Thermal correlation of the spin-½ Heisenberg antiferromagnet on the branched chain at T = 8

The infinite branched chain has sites A, B and C in each cell (x). The bonds are A–B, A–C, A–C(−1) and their translates, where a bare letter means cell 0. Each site has Pauli matrices σ = (X, Y, Z), and H is the sum of σᵢ·σⱼ over bonds. Bound ⟨Z₁Z₂⟩, where spin 1 is on A and spin 2 is on B, in any equilibrium state at temperature T = 8 that has all of H's symmetries.

Bounds are rounded outwards (lower ones down, upper ones up), unless marked "about". Gaps come from the printed numbers.

In equilibrium no local operator a can lower the free energy, which gives the energy–entropy balance ⟨a†[H,a]⟩/T ≥ ⟨a†a⟩ ln(⟨a†a⟩/⟨aa†⟩). The right side is convex, and so at least its tangent (1 + t)⟨a†a⟩ − c⟨aa†⟩ whenever c ≥ eᵗ.

Number the nearby sites 3 = C, 4 = C(−1). Then [H, Z₁] = −2iY₁X₂ + 2iX₁Y₂ − 2iY₁X₃ + 2iX₁Y₃ − 2iY₁X₄ + 2iX₁Y₄, and so on. Symmetry, with complex conjugation, reduces the averages needed below to m₁ = ⟨Z₁Z₂⟩, m₂ = ⟨Z₁Z₃⟩ and m₃ = ⟨Z₂Z₃⟩. Each inequality is scaled to whole numbers.

For a lower bound:
a = X₂ − X₁ − iY₁Z₂ + iZ₁Y₂ has ⟨a†a⟩ = 4 − 12m₁, ⟨aa†⟩ = 4 + 4m₁ and ⟨a†[H,a]⟩ = 16 − 48m₁ − 24m₂ + 24m₃, and with t = 1, c = 11/4 gives 5 + 29m₁ − 3m₂ + 3m₃ ≥ 0.
The positive operator (1 − X₂X₃)(1 + X₁X₃) gives 1 − m₁ + m₂ − m₃ ≥ 0.
Added with weights 1, 3, these make 8 + 26m₁ ≥ 0. So m₁ ≥ −4/13, about −0.308.

For an upper bound:
a = X₂ has ⟨a†a⟩ = 1, ⟨aa†⟩ = 1 and ⟨a†[H,a]⟩ = −4m₁, and with t = 0, c = 1 gives −m₁ ≥ 0.
So m₁ ≤ 0.

Imposing this for every a on k connected sites, at 12 equally spaced t up to ±0.6875, with stationarity and positive density matrices on k + 1 sites, is a semidefinite program. Gaps are relative to the size of a 14-site cluster's uncertified −0.14.
k | shapes of k sites | unknown averages | m₁ ≥ | m₁ ≤ | gap | time
1 | 3 | 2 | −1.000 | 0.004 | 717% | 0.2 s
2 | 2 | 5 | −0.191 | −0.101 | 64% | 0.2 s
3 | 3 | 18 | −0.160 | −0.112 | 34% | 1 s

At k = 3, the range is [−1.000, 0.334] without the balance inequalities, [−0.270, −0.111] with only the negative t, [−0.160, −0.096] with only the positive t, and [−0.160, −0.111] with four t up to ±0.5625. Leaving out stationarity changes neither end by as much as 0.001. At other temperatures, with the t spaced to suit, it is [−0.034, −0.030] at T = 32, [−0.072, −0.060] at T = 16, [−0.363, −0.184] at T = 4 and [−0.687, −0.258] at T = 2.